The order of the levels of a potential that changes its power

In the continuum in three dimensions, H = −∇² + V(r) (ħ = 1, mass ½), with V(r) = 30r⁴/(1 + r²). A level's label starts with its number of radial nodes plus one. In what order do the lowest levels come, and how short a proof does each step have?

Bounds are rounded outwards (lower ones down, upper ones up), and each staircase's heights away from the curve that it bounds, sometimes with an extra margin. Gaps between levels come from the printed numbers.

At a fixed energy ε, the reduced radial function obeys w″ = Qw, with Q = ℓ(ℓ + 1)/r² + (V − ε). By Sturm's theorem its zeros count the sector's levels below ε, and raising Q can only remove zeros. So a staircase above Q can prove that one level is below ε, and a staircase below Q that the next is above. The table lists consecutive levels from a validated integration, with the running number of states, not counting spin. It then gives the uncertified kinetic energy, the gap to the next level, between the middles of their intervals and relative to the lower one's kinetic energy, a separating ε, and the fewest steps found for the two staircases, with at most 60 each and round radii.

level | E between | states | ⟨T⟩ | gap | ε | steps
1s | 9.928 and 9.929 | 1 | 6.12 | 132% | 14 | 4 + 3
1p | 18.03 and 18.04 | 4 | 11.0 | 79% | 22 | 9 + 3
1d | 26.76 and 26.77 | 9 | 16.1 | 6.8% | – | none found
2s | 27.86 and 27.87 | 10 | 16.5 | 49% | 32 | 6 + 4
1f | 35.94 and 35.95 | 17 | 21.4 | 5.7% | – | none found
2p | 37.16 and 37.17 | 20 | 21.8 | 38% | 43 | 11 + 8
1g | 45.42 and 45.43 | 29 | 26.8 | 4.6% | – | none found
2d | 46.654 and 46.655 | 34 | 27.1 | 2.5% | – | none found
3s | 47.336 and 47.337 | 35 | 27.4 | – | – | –

Three of these pairs of staircases are written out below. On a step of height ±k², let a be k times its length. Then y = w′/w becomes k(y + k tanh a)/(k + y tanh a) for +k², and k(y − k tan a)/(k + y tan a) for −k². w starts at zero, and the last step adds a zero if it's entered with y < −k. A wall is an infinitely high step, which starts w at zero or ends the count. Each row gives the radius where a step ends, its height (proved in interval arithmetic), a, the new y and the zeros so far. The proof itself uses unrounded a and y.

For 1p < 22, Q = 2/r² − 22 + 30r⁴/(1 + r²), and a staircase above Q must give at least one zero:
r | height | a | y | zeros
0.18 | wall | – | ∞ | 0
0.33 | 39.8 | 0.9463 | 8.547 | 0
0.48 | −3.3 | 0.2725 | 3.473 | 0
0.77 | −12 | 1.005 | −0.7670 | 0
0.9 | −8.6 | 0.3812 | −2.170 | 0
1.05 | −2.8 | 0.2510 | −3.894 | 0
1.2 | 4.9 | 0.3320 | −7.296 | 0
1.65 | 38.5 | 2.792 | 6.810 | 1
∞ | wall | – | – | 1

For 1d > 22, Q = 6/r² − 22 + 30r⁴/(1 + r²), and a staircase below Q must give no zeros:
r | height | a | y | zeros
0.44 | 9.93 | 1.387 | 3.571 | 0
1.15 | −5.27 | 1.630 | −1.675 | 0
∞ | 5.12 | – | k ≈ 2.263 | 0

For 2s < 32, Q = 30r⁴/(1 + r²) − 32, and a staircase above Q must give at least two zeros:
r | height | a | y | zeros
0.48 | −30.7 | 2.660 | −10.59 | 0
0.91 | −20.7 | 1.956 | 0.09185 | 1
1.05 | −14.6 | 0.5349 | −2.142 | 1
1.25 | −3.4 | 0.3688 | −5.180 | 1
1.55 | 18.9 | 1.304 | 51.08 | 2
∞ | wall | – | – | 2

For 1f > 32, Q = 12/r² − 32 + 30r⁴/(1 + r²), and a staircase below Q must give no zeros:
r | height | a | y | zeros
0.54 | 11.12 | 1.801 | 3.522 | 0
1.15 | −6.37 | 1.540 | −1.692 | 0
1.35 | −0.34 | 0.1166 | −2.667 | 0
∞ | 9.88 | – | k ≈ 3.143 | 0

For 2p < 43, Q = 2/r² − 43 + 30r⁴/(1 + r²), and a staircase above Q must give at least two zeros:
r | height | a | y | zeros
0.115 | wall | – | ∞ | 0
0.215 | 108.3 | 1.041 | 13.37 | 0
0.31 | 0.4 | 0.06008 | 5.911 | 0
0.42 | −21.9 | 0.5148 | 1.904 | 0
0.86 | −30.8 | 2.442 | 9.245 | 1
1.05 | −23.8 | 0.9269 | 0.7788 | 1
1.2 | −16.1 | 0.6019 | −1.745 | 1
1.35 | −6.5 | 0.3824 | −3.822 | 1
1.5 | 4.7 | 0.3252 | −7.042 | 1
1.9 | 42.4 | 2.605 | 8.624 | 2
∞ | wall | – | – | 2

For 1g > 43, Q = 20/r² − 43 + 30r⁴/(1 + r²), and a staircase below Q must give no zeros:
r | height | a | y | zeros
0.54 | 27.56 | 2.835 | 5.286 | 0
0.67 | 5.72 | 0.3109 | 3.606 | 0
0.78 | −3.23 | 0.1977 | 2.315 | 0
1.15 | −8.07 | 1.051 | −1.093 | 0
1.25 | −5.29 | 0.2300 | −1.836 | 0
1.4 | −1.62 | 0.1909 | −2.886 | 0
1.55 | 6.13 | 0.3714 | −3.425 | 0
∞ | 16.21 | – | k ≈ 4.026 | 0